Ground state of a quantum tree with seven Dirichlet ends

The wires are AB, AD, BC, EG, HI, HJ, DO, EO, GO, IO of length 1; BE, DF, GH, IK, AO, KO, KO of length 2. On each, the Hamiltonian is −d²/dx². At an end marked O, ψ = 0. At the vertices A to K, ψ is continuous and its outgoing slopes add up to zero. Bound the lowest level λ₁.

Bounds are rounded outwards (lower ones down, upper ones up), and the tabulated energies are rounded up. Gaps come from the printed bounds.

The total length is 24, and cutting BC, DF or HJ would isolate a part from O, so rearrangement onto an interval with one free end gives λ₁ ≥ π²/2304 ≥ 0.00428.

The torsion function w solves −w″ = 1. Its vertex values, named after the vertices, obey Σ(own − neighbour's)/ℓ = Σℓ/2, summed over a vertex's wires, of lengths ℓ:

5A − 2B − 2D = 4
−2A + 5B − 2C − E = 4
−2B + 2C = 1
−2A + 5D − F = 4
−B + 5E − 2G = 4
−D + F = 2
−2E + 5G − H = 4
−G + 5H − 2I − 2J = 4
−2H + 5I − K = 4
−2H + 2J = 1
−I + 3K = 6

So (A, B, C, D, E, F, G, H, I, J, K) = (1150, 1439, 1562, 944, 787, 1436, 756, 1222, 840, 1345, 772)/246.

wire | ℓ | w, with x from the first end | maximum | ∫w | ∫w²
AB | 1 | 575/123 + 206x/123 − x²/2 | 5.850 at B | 5.346 | 28.691
AD | 1 | 575/123 − 83x/246 − x²/2 | 4.675 at A | 4.339 | 18.890
BC | 1 | 1439/246 + x − x²/2 | 6.350 at C | 6.183 | 38.251
BE | 2 | 1439/246 − 40x/123 − x²/2 | 5.850 at B | 9.715 | 48.410
DF | 2 | 472/123 + 2x − x²/2 | 5.837 at F | 424/41 | 54.184
EG | 1 | 787/246 + 46x/123 − x²/2 | 3.269 at x = 46/123 | 132/41 | 10.368
GH | 2 | 126/41 + 479x/246 − x²/2 | 4.969 at x = 479/246 | 357/41 | 38.551
HI | 1 | 611/123 − 259x/246 − x²/2 | 4.967 at H | 4.274 | 18.473
HJ | 1 | 611/123 + x − x²/2 | 5.467 at J | 5.301 | 28.121
IK | 2 | 140/41 + 106x/123 − x²/2 | 3.786 at x = 106/123 | 296/41 | 26.118
AO | 2 | 575/123 − 329x/246 − x²/2 | 4.675 at A | 219/41 | 17.952
DO | 1 | 472/123 − 821x/246 − x²/2 | 3.837 at D | 2.002 | 5.237
EO | 1 | 787/246 − 332x/123 − x²/2 | 3.199 at E | 69/41 | 3.687
GO | 1 | 126/41 − 211x/82 − x²/2 | 126/41 at G | 1.620 | 3.413
IO | 1 | 140/41 − 239x/82 − x²/2 | 140/41 at I | 1.791 | 4.179
KO | 2 | 386/123 − 70x/123 − x²/2 | 3.138 at K | 156/41 | 8.924
KO | 2 | 386/123 − 70x/123 − x²/2 | 3.138 at K | 156/41 | 8.924

For a positive function, the least value of −w″/w is a lower bound (Barta), so λ₁ ≥ 1/max w ≥ 0.1574. As a trial state, w gives λ₁ ≤ ∫w/∫w² ≈ 84.693/362.37, at most 0.2338.

Grounding one more vertex (ψ = 0 there) gives a lowest level of at most λ₂. The new torsion function peaks at 5.298 for A, 207/40 for B, 5.298 for C, 5.389 for D, 87/16 for E, 5.734 for F, 17/3 for G, 225/37 for H, 6.216 for I, 6.198 for J and 6.315 for K. With B grounded it has A = 7/4, C = 1/2, D = 19/8, E = 249/140, F = 35/8, G = 137/56, H = 187/40, I = 921/280, J = 207/40, K = 867/280 and peaks at J, so Barta gives λ₂ ≥ 0.193.

The energy of w is 84.693/362.37 ≈ 0.23372, and its variance is 24/362.37 − 0.23372² ≈ 0.011606. Temple's inequality needs λ₂ above that energy, so 0.193 is of no use with w. Each further step solves −v″ = w and replaces w by v. The table gives its energy and variance, and Temple's bound both with λ₂ ≥ 0.193 and with λ₂ ≥ 0.286, which an exact count of levels proves.

step | upper | variance | lower, with 0.193 | with 0.286 | smaller gap/upper | time so far
1 | 0.23372 | 0.011606 | no bound | 0.0117 | 95% | 1 ms
2 | 0.2233 | 0.000693 | no bound | 0.2122 | 5.0% | 5 ms
3 | 0.2202 | 0.00028 | no bound | 0.2159 | 2.0% | 7 ms
4 | 0.2186 | 0.00015 | no bound | 0.2163 | 1.1% | 10 ms

With the bound on λ₂ at 1.31 times the last energy, this converges slowly. On a wire of length ℓ, a solution of energy k² is fixed by its end values, which allows an exact count. The number of levels below k² is Σ⌊kℓ/π⌋ plus the number of negative Gaussian pivots of the vertex matrix with diagonal Σ cot kℓ and off-diagonals −1/sin kℓ.

Here every kℓ is below π, so only the pivots count.

k | pivots, A to K | count
0.4652 | 4.73, 3.68, 0.642, 2.75, 2.97, 0.094, 1.55, 3.73, 3.40, 0.137, 0.036 | 0
0.4653 | 4.73, 3.68, 0.641, 2.75, 2.97, 0.094, 1.54, 3.72, 3.39, 0.129, −0.092 | 1

The count alone gives 0.216411 ≤ λ₁ ≤ 0.216505.